Interstitial ordering on the triangular lattice, with V₁, V₂, V₃, V₄ and V₅

The infinite triangular lattice consists of the integer points (x, y), with metric R² = x² + xy + y². Each site has an occupation n = 0 or 1, and H = Σ V nᵢnⱼ, counting each pair once, with couplings labelled by symmetry class. The particles model guest atoms in one gallery of a layered host, ignoring any lower symmetry of the host.

class | R² | example | pairs per site
1 | 1 | (0,0) to (1,0) | 3
2 | 3 | (0,0) to (1,1) | 3
3 | 4 | (0,0) to (2,0) | 3
4 | 7 | (0,0) to (2,1) | 6
5 | 9 | (0,0) to (3,0) | 3

Bound the least energy per site E₀ at each filling θ from 0 to 1/3, for (V₁, V₂, V₃, V₄, V₅) = (8, 4, 2, 3, 2).

With spatial averages θ = ⟨n⟩ and P = ⟨nᵢnⱼ⟩, the energy per site is E = 3V₁P₁ + 3V₂P₂ + 3V₃P₃ + 6V₄P₄ + 3V₅P₅. An inequality that holds in every state of a small cluster can be averaged over all the cluster's symmetry images. That makes it a linear constraint on these moments in any configuration, periodic or not. Below, a, b, c, … are the values on a cluster's sites, in order, and brackets give the classes of their pairs. Coexisting domains of two structures attain the chord between their points (θ, E). Kanamori's method proves a chord to be E₀ by writing E minus the chord as a sum of nonnegative terms.

For (8, 4, 2, 3, 2), E = 24P₁ + 12P₂ + 6P₃ + 18P₄ + 6P₅. A search of periodic cells suggests these structures, with moments (θ, P₁, P₂, P₃, P₄, P₅):
I: the empty lattice; (0, 0, 0, 0, 0, 0); E = 0
II: particles only at (0,0), with periods (2,2), (−2,4) (12-site 2√3×2√3 cell); (1/12, 0, 0, 0, 0, 0); E = 0
III: particles only at (0,0), (0,2), with periods (2,2), (−2,4) (12-site 2√3×2√3 cell); (1/6, 0, 0, 1/12, 0, 0); E = 1/2
IV: particles only at (0,0), with periods (2,0), (0,2) (4-site 2×2 cell); (1/4, 0, 0, 1/4, 0, 0); E = 3/2
V: particles only at (0,0), (0,1), (2,1), (0,3), with periods (2,2), (−2,4) (12-site 2√3×2√3 cell); (1/3, 1/18, 1/18, 1/4, 1/18, 1/18); E = 29/6

Chord I–II is exact, as E = 24P₁ + 12P₂ + 6P₃ + 18P₄ + 6P₅ ≥ 0.
On the 12-site cluster a (0,−1), b (1,−1), c (2,−1), d (−1,0), e (0,0), f (1,0), g (2,0), k (−1,1), l (0,1), m (1,1), o (−1,2), p (0,2), add these lines, whose means follow the arrows:
  −(a + b + c + d + e + f + g + k + l + m + o + p) → −12θ
  ab + ad + ae + bc + be + bf + cf + cg + de + dk + ef + ek + el + fg + fl + fm + gm + kl + ko + lm + lo + lp + mp + op → 24P₁
  af + ak + bd + bg + bl + ce + cm + dl + em + eo + fk + fp + gl + kp + mo → 15P₂
  ac + al + bk + bm + cl + df + do + eg + ep + fo + gp + km → 12P₃
  ag + am + ao + bo + bp + cd + ck + cp + dm + dp + gk + go → 12P₄
  ap + co + dg → 3P₅
Over 2¹² states the least sum is −1, so L₁ = 1 − 12θ + 24P₁ + 15P₂ + 12P₃ + 12P₄ + 3P₅ ≥ 0.
Chord II–III is exact, as E − (6θ − 1/2) = (1/2)L₁ + 12P₁ + (9/2)P₂ + 12P₄ + (9/2)P₅ ≥ 0.
On the 8-site cluster a (0,−1), b (1,−1), c (−1,0), d (0,0), e (1,0), f (2,0), g (−1,1), k (0,1), add:
  −(a + b + c + d + e + f + g + k) → −8θ
  ab + ac + ad + bd + be + cd + cg + de + dg + dk + ef + ek + gk → 13P₁
  ae + ag + bc + bf + bk + ck + eg + fk → 8P₂
  ak + bg + ce + df → 4P₃
  af + fg → 2P₄
  cf → P₅
Over 2⁸ states the least sum is −1, so L₂ = 1 − 8θ + 13P₁ + 8P₂ + 4P₃ + 2P₄ + P₅ ≥ 0.
Chord III–IV is exact, as E − (12θ − 3/2) = (3/2)L₂ + (9/2)P₁ + 15P₄ + (9/2)P₅ ≥ 0.
On a (1,0), b (2,0), c (−1,1), d (0,3) [ab in class 1; ac in 2; ad, bc, bd, cd in 4], the integer N = a+b+c+d has ⟨N⟩ = 4θ and ⟨N²⟩ = 4θ + 2P₁ + 2P₂ + 8P₄, so (N−1)(N−2) ≥ 0 gives L₃ = 1 − 4θ + P₁ + P₂ + 4P₄ ≥ 0.
On the parallelogram a (0,−1), b (−1,0), c (2,0), d (1,1) [ab, cd in 1; ac, ad, bd in 4; bc in 5], N = a+b+c+d has ⟨N⟩ = 4θ and ⟨N²⟩ = 4θ + 4P₁ + 6P₄ + 2P₅, so (N−1)(N−2) ≥ 0 gives L₄ = 1 − 4θ + 2P₁ + 3P₄ + P₅ ≥ 0.
On the rhombus a (0,0), b (1,0), c (0,1), d (1,1) [ab, ac, bc, bd, cd in 1; ad in 2], N = a+b+c+d has ⟨N⟩ = 4θ and ⟨N²⟩ = 4θ + 10P₁ + 2P₂, so (N−1)(N−2) ≥ 0 gives L₅ = 1 − 4θ + 5P₁ + P₂ ≥ 0.
On a (0,−1), b (1,−1), c (−1,0), d (1,0), e (2,0), f (−1,1), g (0,1), k (0,2), add:
  −2(a + b + c + d + e + f + g + k) → −16θ
  ab + ac + bd + cf + de + dg + fg + gk → 8P₁
  ad + af + bc + be + bg + cg + df + dk + eg + fk → 10P₂
  ag + bf + cd + ek → 4P₃
  ae + bk + ck + ef → 4P₄
  ak + ce → 2P₅
Over 2⁸ states the least sum is −3, so L₆ = 3 − 16θ + 8P₁ + 10P₂ + 4P₃ + 4P₄ + 2P₅ ≥ 0.
On a (0,−1), b (−1,0), c (0,0), d (1,0), e (2,0), f (−1,1), g (0,1), k (1,1), add:
  −2(a + b + c + d + e + f + g + k) → −16θ
  ab + ac + bc + bf + cd + cf + cg + de + dg + dk + ek + fg + gk → 13P₁
  ad + af + bg + ck + df + eg → 6P₂
  ag + bd + ce + fk → 4P₃
  ae + ak + bk + ef → 4P₄
  be → P₅
Over 2⁸ states the least sum is −3, so L₇ = 3 − 16θ + 13P₁ + 6P₂ + 4P₃ + 4P₄ + P₅ ≥ 0.
Chord IV–V is exact, as E − (40θ − 17/2) = (3/20)L₃ + (19/5)L₄ + (1/20)L₅ + (7/10)L₆ + (4/5)L₇ ≥ 0.

So at chemical potential μ the ground state has θ = 1/12 for 0 < μ < 6, θ = 1/6 for 6 < μ < 12 and θ = 1/4 for 12 < μ < 40. A linear program at fixed θ also bounds E₀, starting from the range that the one-site moment leaves each term alone (Fréchet's inequalities). The table gives its bound at the θ of II, III, IV and V as larger clusters are admitted, and the worst gap there, relative to the 21/8 by which IV beats a random arrangement with the same θ, which has E = 33/8.

θ | 1/12 | 1/6 | 1/4 | 1/3 | gap
each term alone (Fréchet) | 0 | 0 | 0 | 0 | 184%
plus L on ≤ 4 sites | 0 | 0 | 0 | 14/5 | 77%
plus L on ≤ 8 sites | 0 | 1/2 | 3/2 | 29/6 | 0
plus L on ≤ 12 sites | 0 | 1/2 | 3/2 | 29/6 | 0

The searches whose results were kept took 0.5 s, with candidate clusters and inequalities already listed.